Quantum bond vibrations in a C₁₂H₈⁺ skeleton with one four-membered ring and two six-membered rings

In a Su–Schrieffer–Heeger model without Coulomb terms, 11 π electrons in all, each of spin ½, move on 12 carbon atoms, bonded along 1–2–3–4–5–6–7–2, 1–12–3, 4–11–10–9–8–5. The one-electron matrix h has −t on each of the 14 bonds, and each t is the coordinate of its own untruncated oscillator, with the potential (t − 1)²/κ and the quantum ω. In units of an unstrained bond's hopping, κ = 0.4 and ω = 0.1. Enclose the ground energy E, counted from the free oscillators' zero-point energy.

Bounds are rounded outwards (lower ones down, upper ones up), and both terms of a bond's energy are rounded so as to lower it. The tables' gaps come from the printed numbers.

At t = 1, det(x + h) = x¹² − 14x¹⁰ + 69x⁸ − 149x⁶ + 142x⁴ − 49x² + 1. The occupied Hückel levels are −2.473, −1.938, −1.441, −1.129, −0.869, −0.147, the last singly, which before rounding give −15.849. A Lewis structure that doubles 1–12, 2–3, 4–11, 5–8, 6–7, at t = 1.4, gives E ≤ −5·2.4 = −12.

At any geometry the electrons' energy is at least −tr|X| − μ, with X = h − μ, and tr|X| ≤ tr(A + XA⁻¹X)/2 for every matrix A > 0. That is quadratic in the t's, so H lies above a set of softened harmonic oscillators. For μ = 0 and a diagonal A, each atom adds −A/2. A bond gains −ct², with c the mean of 1/A on its two atoms, and its ground energy is −c/(1 − κc) + (ω/2)(√(1 − κc) − 1).
A = 1.9, as in McClelland's bound, gives E ≥ −12·0.95 − 14(0.6667 + 0.0056) = −20.8122. Better, take A = 1.8 on the eight atoms with two bonds and 2.2 on the four atoms with three bonds:
five bonds of type 2–2: c = 5/9, 1 − κc = 7/9, energy −0.7143 − 0.006
six bonds of type 2–3: c = 50/99, 1 − κc = 79/99, energy −0.633 − 0.0054
three bonds of type 3–3: c = 5/11, 1 − κc = 9/11, energy −0.5556 − 0.0048
So E ≥ −(8·1.8 + 4·2.2)/2 − 5·0.7203 − 6·0.6384 − 3·0.5604 = −20.7131.

From above, relaxing the bonds to t = 1 + κp, with p the bond order, moves the levels to −3.00, −2.37, −1.80, −1.39, −1.11, −0.27, at an elastic cost of 1.883. From the unrounded levels, that determinant gives E ≤ −17.725, and mixing in states with one phonon and one electron–hole pair gives E ≤ −17.758 (30 ms). The tables give upper minus lower bound relative to the upper bound's gain over Hückel, here 1.909. The choice A = |X|, with μ at the Fermi level, makes the inequality exact at one geometry, but here μ lies on the half-filled level, so |X| is singular. The first two rows are worked above, and the last bound is a separate certificate with a full matrix A.
A | E ≥ | gap
a number | −20.8122 | 160%
by number of bonds | −20.7131 | 155%
optimized (10 ms) | −18.013 | 13%

The optimized A leaves frequencies of 0.25, 0.64, 0.67, 0.69, 0.73, 0.74, 0.76, 0.81, 0.84, 0.86, 0.88, 0.88, 0.89, 0.91 times ω. Against the determinant it loses 0.288, 40% of that in the potential's minimum and 60% in zero-point energy, while the phonon admixture gains 0.033. Uncertified:
bonds | relaxed t | mean t in the lower bound
1–2 | 1.12 | 1.13
1–12 | 1.30 | 1.29
2–3 | 1.19 | 1.18
2–7 | 1.26 | 1.25
3–4 | 1.23 | 1.22
3–12 | 1.14 | 1.15
4–5 | 1.20 | 1.20
4–11, 5–8 | 1.22 | 1.22
5–6 | 1.22 | 1.21
6–7 | 1.27 | 1.27
8–9 | 1.28 | 1.28
9–10 | 1.24 | 1.24
10–11 | 1.29 | 1.28

one change | range of relaxed t | E ≥, optimized A | E ≤ | gap
ω = 0.03 | as above | −17.886 | −17.735 | 8.0%
ω = 0.3 | as above | −18.321 | −17.813 | 26%
ω = 0.5 | as above | −18.589 | −17.860 | 36%
ω = 1 | as above | −19.185 | −17.950 | 59%
κ = 0.1 | 1.03 to 1.07 | −16.428 | −16.326 | 21%
κ = 0.2 | 1.06 to 1.15 | −16.961 | −16.803 | 17%
κ = 0.3 | 1.09 to 1.22 | −17.488 | −17.280 | 15%
κ = 1.2 | 1.32 to 1.96 | −22.244 | −21.585 | 11%
κ = 1.5 | 1.39 to 2.22 | −23.846 | −23.025 | 11%